Casimir bounds for spins 1/2 on a polyhedron of 4 triangles and 8 quadrilaterals

All 12 sites have spin s = 1/2. H = Σ J Sᵢ·Sⱼ over 22 bonds:
J = 4 on 1–2, 1–4, 2–6, 3–4, 5–6, 7–11, 8–9, 8–12, 9–10, 10–11
J = 1 on 1–5, 2–3, 3–6, 3–11, 4–5, 4–12, 5–8, 6–7, 7–8, 7–9, 10–12, 11–12
Bound E₀, the lowest of its 4096 energies, by splitting H into solvable pieces.

Bounds are rounded outwards (lower ones down, upper ones up). Gaps, the slack and its shares come from the printed numbers.

If H is a sum of pieces, E₀ is at least the sum of their lowest eigenvalues. S(A) sums the spins on the sites A, so S(A)² = Σ s(s+1) + 2Σ Sᵢ·Sⱼ. Two such spins of sizes a and b, coupled to c (written a ⊗ b → c), have S(A)·S(B) = [c(c+1) − a(a+1) − b(b+1)]/2. Images are under the 4 symmetries generated by (1 2)(3 5)(4 6)(7 12)(8 11)(9 10) and (1 10 2 9)(3 7 5 12)(4 11 6 8).

Minimizing each bond, E₀ ≥ −10×4×(1/2)×(1/2 + 1) − 12×(1/2)×(1/2 + 1) = −39. That would need S₃·S(2,4,6,11) = −4×0.75 = −3, below its minimum −1.5.

A star is a site with some of its neighbours. A linear program shares the couplings among stars:
  S₄·S(3,5,12) ≥ −(1/2)×(3/2 + 1) = −1.25; likewise S₆·S(3,5,7), S₈·S(5,7,12) and S₁₁·S(3,7,12)
  2 S₁·S(2,4) ≥ −2×(1/2)×(1 + 1) = −2; likewise S₂·S(1,6), S₉·S(8,10) and S₁₀·S(9,11)
  S₃·S(2,4) ≥ −(1/2)×(1 + 1) = −1; likewise S₅·S(1,6), S₇·S(9,11) and S₁₂·S(8,10)
  2 S₄·S(1,3) ≥ −2×(1/2)×(1 + 1) = −2; likewise S₆·S(2,5), S₈·S(9,12) and S₁₁·S(7,10)
Pairs in several pieces get their full J: 2×2 = 4 on 1–2, 1–4; 2 + 2×1 = 4 on 3–4 (and pairs equivalent by symmetry). So E₀ ≥ −4×1.25 − 4×2 − 4×1 − 4×2 = −25. Triangles such as S(1,4,5)² gain nothing. Bicliques such as S(1,3)·S(2,4) gain nothing.

S(A)², S(B)² and S(A)·S(B) commute, so mixed pieces are solvable too, bonded or not:
  0.32 S(3,6)·S(2,4,5) + 0.4 S(3,6)² is least at 1 ⊗ 3/2 → 1/2: 0.32×(−2.5) + 0.4×2 = 0 [4 images]
  −0.32 S(3,8)·S(7,10,11) + 0.4 S(7,10,11)² is least at 1 ⊗ 1/2 → 3/2: −0.32×0.5 + 0.4×0.75 = 0.14 [4 images]
  1.56 S₁·S(2,4,5) + 0.26 S(2,4,5)² is least at 1/2 ⊗ 3/2 → 1: 1.56×(−1.25) + 0.26×3.75 = −0.975 [4 images]
  −0.88 S(1,2)·S(3,5) + 0.44 S(1,2)² − 0.32 S(3,5)² is least at 1 ⊗ 1 → 2: −0.88×1 + 0.44×2 − 0.32×2 = −0.64 [2 images]
  1.32 S₄·S(1,3,12) + 0.16 S(1,3,12)² is least at 1/2 ⊗ 3/2 → 1: 1.32×(−1.25) + 0.16×3.75 = −1.05 [4 images]
  −0.76 S₁·S₃ ≥ −0.76×(1/2)×(1/2) = −0.19; likewise S₂·S₅, S₇·S₁₀ and S₉·S₁₂
  −0.2 S₁·S₆ ≥ −0.2×(1/2)×(1/2) = −0.05; likewise S₂·S₄, S₈·S₁₀ and S₉·S₁₁
  1.24 S₃·S₄ ≥ −1.24×(1/2)×(1/2 + 1) = −0.93; likewise S₅·S₆, S₇·S₁₁ and S₈·S₁₂
Pairs in several pieces get their full J: 2×1.56 + 0.88 = 4 on 1–2; 0.8 + 0.52 + 0.32 − 0.76 − 0.88 = 0 on 1–3; 1.56 + 1.32 + 0.8 + 0.32 = 4 on 1–4; 1.56 + 0.32 − 0.88 = 1 on 1–5; 0.52 − 0.2 − 0.32 = 0 on 1–6; 0.32 − 0.32 = 0 on 1–12, 3–7; 1.32 + 1.24 + 0.8 + 2×0.32 = 4 on 3–4; 2×0.32 − 0.64 = 0 on 3–5; 0.8 + 0.52 − 0.32 = 1 on 3–6; 1.32 − 0.32 = 1 on 3–11; 2×0.32 − 2×0.32 = 0 on 4–6 (and pairs equivalent by symmetry). Subtract the squares' s(s+1) terms, 13.52×0.75 = 10.14. So E₀ ≥ 4×0.14 − 4×0.975 − 2×0.64 − 4×1.05 − 4×0.19 − 4×0.05 − 4×0.93 − 10.14 = −23.64.

Any state's mean energy bounds E₀ from above. A collinear state with 2, 4, 5, 7, 8, 10 down frustrates 3–6, 3–11, 4–5, 5–8, 7–8, 11–12 and gives −10×1 − 6×0.25 + 6×0.25 = −10. In a coupled state Sᵢ acts as gᵢS(A) (projection theorem), with g = 1 at first. Joining A to B adds the energy K times the product S(A)·S(B), where K = Σ J gᵢgⱼ over the bonds between them:
  Align S(1,3) to 1: g = 1/2.
  Align S(2,5) to 1: g = 1/2.
  Align S(7,10) to 1: g = 1/2.
  Align S(9,12) to 1: g = 1/2.
  S(1,3) with S₄, 1 ⊗ 1/2 → 1/2: product (0.75 − 2 − 0.75)/2 = −1, K = 2×4×(1/2) = 4, energy −4; g scales by (2 − 1)/0.75 = 4/3 and −1/3.
  S(1,3,4) with S₆, 1/2 ⊗ 1/2 → 1: product (2 − 0.75 − 0.75)/2 = 0.25, K = 1×(2/3) = 2/3, energy 1/6; g scales by 1/2 and 1/2.
  S(7,10) with S₁₁, 1 ⊗ 1/2 → 1/2: product (0.75 − 2 − 0.75)/2 = −1, K = 2×4×(1/2) = 4, energy −4; g scales by (2 − 1)/0.75 = 4/3 and −1/3.
  S(1,3,4,6) with S(2,5), 1 ⊗ 1 → 0: product (0 − 2 − 2)/2 = −2, K = 4×(1/3)×(1/2) + 2×1×(1/3)×(1/2) + 1×(−1/6)×(1/2) + 2×4×(1/2)×(1/2) = 35/12, energy −35/6.
  S(7,10,11) with S₈, 1/2 ⊗ 1/2 → 1: product (2 − 0.75 − 0.75)/2 = 0.25, K = 1×(2/3) = 2/3, energy 1/6; g scales by 1/2 and 1/2.
  S(7,8,10,11) with S(9,12), 1 ⊗ 1 → 0: product (0 − 2 − 2)/2 = −2, K = 2×1×(1/3)×(1/2) + 2×4×(1/2)×(1/2) + 4×(1/3)×(1/2) + 1×(−1/6)×(1/2) = 35/12, energy −35/6.
So E₀ ≤ −2×4 + 2×1/6 − 2×35/6 = −58/3, with S = 0.

method | certified E₀ | relative gap to −20.719
22 bonds | ≥ −39.000 | 88%
+ 104 stars | ≥ −25.000 | 21%
+ 4 triangles | ≥ −25.000 | 21%
+ 10 bicliques | ≥ −25.000 | 21%
30 pieces as above | ≥ −23.640 | 14%
best mixed pieces found on pairs, ≤ 6 connected sites, stars or bicliques (0.1 s) | ≥ −22.645 | 9.3%
SDP, ⟨O†O⟩ ≥ 0 for O linear in the spins (18 moments, <0.1 s) | ≥ −31.026 | 50%
SDP, O quadratic (402 moments, 0.3 s) | ≥ −20.737 | 0.087%
collinear | ≤ −10.000 | 52%
coupled | ≤ −19.333 | 6.7%
diagonalization (blocks ≤ 297, <0.1 s) | −20.720 to −20.719 | 0

Uncertified ⟨Sᵢ·Sⱼ⟩, averaged over images, in the ground state (coupled state in brackets): −0.593 (−0.333) on 1–2, −0.270 (−0.500) on 1–4, −0.248 (−0.333) on 1–5, −0.665 (−0.500) on 3–4, 0.033 (0.167) on 3–6, −0.041 (0.000) on 3–11. The last split's slack, −20.719 + 23.64 = 2.921, divides among its pieces by how far their means in that state (from unrounded correlations) exceed their minima:
piece | mean | minimum | share with images
−0.88 S(1,2)·S(3,5) + 0.44 S(1,2)² − 0.32 S(3,5)² | −0.206 | −0.64 | 30%
1.32 S₄·S(1,3,12) + 0.16 S(1,3,12)² | −0.856 | −1.05 | 27%
−0.32 S(3,8)·S(7,10,11) + 0.4 S(7,10,11)² | 0.246 | 0.14 | 15%
1.24 S₃·S₄ | −0.825 | −0.93 | 14%
−0.76 S₁·S₃ | −0.145 | −0.19 | 6%
1.56 S₁·S(2,4,5) + 0.26 S(2,4,5)² | −0.942 | −0.975 | 5%
−0.2 S₁·S₆ | −0.034 | −0.05 | 2%
0.32 S(3,6)·S(2,4,5) + 0.4 S(3,6)² | 0.013 | 0 | 2%
Rounding makes the shares total 101%.

Diagonalization finds S = 0 for the ground state. It puts other total spins, led by 1, above −18.340, so at least 2.379 higher.